A two-dimensional donor at the focus of a hard half ellipse

Let r₁ and r₂ be the distances from z = −3 and z = 3 on the axis. An electron is kept to r₁ + r₂ < 12 and z > 0, with ψ = 0 on the boundary and H = −½∇² − 1/r₂, in effective atomic units. Enclose E, the lowest level that is odd in y, in the continuum (y, z) plane.

Bounds are rounded outwards (lower ones down, upper ones up), as are the least and greatest ratios before they are added. Gaps come from the printed numbers.

Removing the wall gives E ≥ −2/9. The disc of radius 3 about the nucleus fits inside, so a local-energy bound in it gives E ≤ 0.07982. The disc of radius 6 contains the cavity, so a local-energy bound in it gives E ≥ −0.2039.

With ξ, η = (r₁ ± r₂)/6 and ψ = y f(ξ)g(η), 2r₁r₂(H − ε)ψ/ψ = α(ξ) + β(η), where
  αf = (1 − ξ²)f″ − 3ξf′ − (18εξ² + 6ξ)f,
  βg = (η² − 1)g″ + 3ηg′ + (18εη² − 6η)g.
For positive f and g that vanish at the wall, min α + min β ≥ 0 proves E ≥ ε, and max α + max β ≤ 0 proves E ≤ ε, since (H − ε)ψ/ψ then has one sign (Barta). Put ξ = 1 + t in f and η = 1 − t in g, with derivatives in t from now on. When a quotient's numerator and denominator are expanded in t^j(1 − t)^(n − j), it is a weighted mean of the ratios of their coefficients.

At ε = −0.15:
  αf = −(2t + t²)f″ − (3 + 3t)f′ − (3.3 + 0.6t − 2.7t²)f, and a finite α needs f″(1) = −2f′(1),
  f = (1 − t)(6 − 7t + 4t² − t³) = 6 − 13t + 11t² − 5t³ + t⁴,
  α = (19.2 − 12.5t − 7.8t² + 6t³ + 11.4t⁴ − 2.7t⁵)/(6 − 7t + 4t² − t³),
  with ratios 19.2/6 ≈ 3.200, 83.5/23 ≈ 3.630, 134.2/36 ≈ 3.728, 99.6/29 ≈ 3.434, 46/12 ≈ 3.833, 13.6/2 ≈ 6.800.
  βg = −(2t − t²)g″ − (3 − 3t)g′ − (8.7 − 11.4t + 2.7t²)g, and a finite β needs g″(1) = 0,
  g = (1 − t)(7 − 6t + 3t²) = 7 − 13t + 9t² − 3t³,
  β = (−21.9 + 42t − 68.4t² + 50.4t³ − 8.1t⁴)/(7 − 6t + 3t²),
  with ratios −21.9/7 ≈ −3.129, −45.6/22 ≈ −2.073, −73.8/27 ≈ −2.733, −48/16 ≈ −3.000, −6/4 ≈ −1.500.
Since 3.20 − 3.13 > 0, E ≥ −0.15.

At ε = −0.09:
  αf = −(2t + t²)f″ − (3 + 3t)f′ − (4.38 + 2.76t − 1.62t²)f,
  f = (1 − t)(25 − 25t + 11t² − 2t³) = 25 − 50t + 36t² − 13t³ + 2t⁴,
  α = (40.5 − 19.5t − 13.68t² − 14.1t³ + 23.34t⁴ − 3.24t⁵)/(25 − 25t + 11t² − 2t³),
  with ratios 40.5/25 ≈ 1.620, 183/100 ≈ 1.830, 313.32/161 ≈ 1.946, 232.86/131 ≈ 1.778, 78.6/54 ≈ 1.456, 13.32/9 ≈ 1.480.
  βg = −(2t − t²)g″ − (3 − 3t)g′ − (7.62 − 9.24t + 1.62t²)g,
  g = (1 − t)(12 − 10t + 6t² − 2t³ + t⁴) = 12 − 22t + 16t² − 8t³ + 3t⁴ − t⁵,
  β = (−25.44 + 27.08t − 21.56t² − 5.12t³ − 0.82t⁴ + 12.48t⁵ − 1.62t⁶)/(12 − 10t + 6t² − 2t³ + t⁴),
  with ratios −25.44/12 ≈ −2.120, −125.56/62 ≈ −2.025, −267.76/136 ≈ −1.969, −329.36/162 ≈ −2.033, −256.34/111 ≈ −2.309, −108/42 ≈ −2.571, −15/7 ≈ −2.143.
Since 1.95 − 1.96 < 0, E ≤ −0.09.

Polynomials fitted to flatten α and β do better, and are checked exactly. Numerical solutions guide the fits and each ε. The ranges are taken at ε ≈ E, and gaps are relative to the free level's binding 2/9. Degree 2 gave no enclosure.
degree | range of α | range of β | lower | upper | relative gap | seconds
3 | 1.6 | 0.85 | −0.26 | −0.03 | 1.0 | 0.2
4 | 0.26 | 0.57 | −0.144 | −0.086 | 0.26 | 0.2
6 | 9.7e-4 | 0.024 | −0.1081 | −0.1067 | 0.0063 | 0.1
8 | 8.5e-6 | 0.0011 | −0.107461 | −0.107403 | 2.6e-4 | 0.2
11 | 1.7e-8 | 8.7e-6 | −0.10743310 | −0.10743263 | 2.1e-6 | 0.2
15 | 2.2e-12 | 1.2e-8 | −0.10743286846 | −0.10743286780 | 3.0e-9 | 0.3
α and β approach the separation constants 2.260 and −2.260 (uncertified).

Varying the wall's ξ:
wall's ξ | lower | upper
1.7 | 0.03075 | 0.03076
2 | −0.10744 | −0.10743
2.4 | −0.17033 | −0.17032
2.8 | −0.19095 | −0.19094